How low can the lattice energy of rigid-ion La₂Se₃ be, over all crystal structures?

Ions are modelled as classical hard spheres with central point charges: La³⁺ of radius 1.15 Å and Se²⁻ of radius 2 Å. Two ions that don't overlap have the energy Z_i Z_j/r, with r in Å, so the unit is e²/(4πε₀ Å), about 14.4 eV. The radii only define a model, which needn't reproduce a real compound. Bound E₀, the infimum of the Ewald energy per formula unit over all periodic arrangements with the composition La₂Se₃, at any density and with any cell.

Bounds are rounded outwards (lower ones down, upper ones up). Gaps and the bounds on M come from the printed energy bounds.

Onsager spreads each charge over its ion's surface. By Newton's theorem no pair energy changes, and the total with the self-energies Z²/(2R) is a nonnegative field energy. So E₀ ≥ −(18/1.15 + 12/2)/2 ≈ −(15.6522 + 6)/2 ≥ −10.83. Shells of like sign may overlap, since that only lowers their repulsion. So the cations' shells can grow by δ if the anions' shrink by δ. The best δ solves 18/(1.15 + δ)² = 12/(2 − δ)², and δ = 0.58 gives E₀ ≥ −(18/1.73 + 12/1.42)/2 ≈ −(10.4046 + 8.4507)/2 ≥ −9.43.

The contact distances are La–La 2.3, La–Se 3.15, Se–Se 4, and the radius ratio is 0.58. Each structure type (or its antitype) below has its free parameters tuned within a range and is shrunk until ions touch. Only the nearest shells are listed.
type | Se around La | touching, to 0.5% | volume (Å³) | E, at most
corundum (c/a = 2.58) | 6 at 3.15–3.16, 3 at 5.33 | La–Se, Se–Se | 192 | −7.938
La₂O₃ (c/a = 1.42) | 4 at 3.15–3.16, 3 at 3.64 | La–Se, Se–Se | 189 | −7.711
The first is R-3c (hexagonal axes) with a = 8.019 and c/a = 2.579, La at (0, 0, 0.354), Se at (0.288, 0, 1/4).
The corundum type lies 1.492 above the better smearing bound. No shells overlap in it, so all of that is field energy.

More generally, replace each pair energy by a smooth h_ij(r) that is no larger beyond contact. If the matrix of Fourier transforms ĥ_ij(k) is positive semidefinite, the sum of h over all pairs and self-pairs is a sum of squares over k, so E₀ ≥ −[2h_LaLa(0) + 3h_SeSe(0)]/2. A semidefinite program takes h_ij as a Gaussian-smoothed pair energy plus a polynomial in r² times a Gaussian, and interval arithmetic verifies it. Its dual is the relaxed optimum, a set of neighbour shells (uncertified, and counted only above 0.02 neighbours) that no crystal need have. Gaps are relative to the best lattice energy found.
method | Se touching La | h_LaLa(0), h_SeSe(0) | lower bound | gap | seconds (per Gaussian width)
ionic radii | – | 7.826, 2.000 | −10.83 | 36% | –
shifted radii | – | 5.202, 2.817 | −9.43 | 19% | –
degree 3 | 8.88 | 4.4677, 2.7005 | −8.519 | 7.3% | 0.7
degree 7 | 8.01 | 4.1024, 2.8164 | −8.327 | 4.9% | 0.7
degree 15 | 7.82 | 4.0836, 2.8105 | −8.300 | 4.6% | 1.5
degree 23 | 7.82 | 4.0829, 2.8105 | −8.299 | 4.5% | 3.4
So −8.299 ≤ E₀ ≤ −7.938.

nearest shells | relaxed optimum | corundum type
La around La | 12.8 at 4.71, 1.7 at 6.53 | 1 at 4.30, 3 at 4.71
Se around La | 7.82 at 3.15, 8.16 at 5.34 | 6 at 3.15–3.16, 3 at 5.33
Se around Se | 11 at 4.00, 15.5 at 6.12 | 2 at 4.00, 2 at 4.20
Without the hard cores between like charges, the bound falls to −8.419, and the optimum has Se–Se pairs at 3.73.

Write E = −6M/3.15, so that M is an effective Madelung constant at the contact distance. The corundum type has M ≥ 4.167, and no arrangement of these ions has M > 4.357. Its unlike ions are held 3.1508 apart, and referred to that distance its unrounded energy gives the usual Madelung constant 4.1686.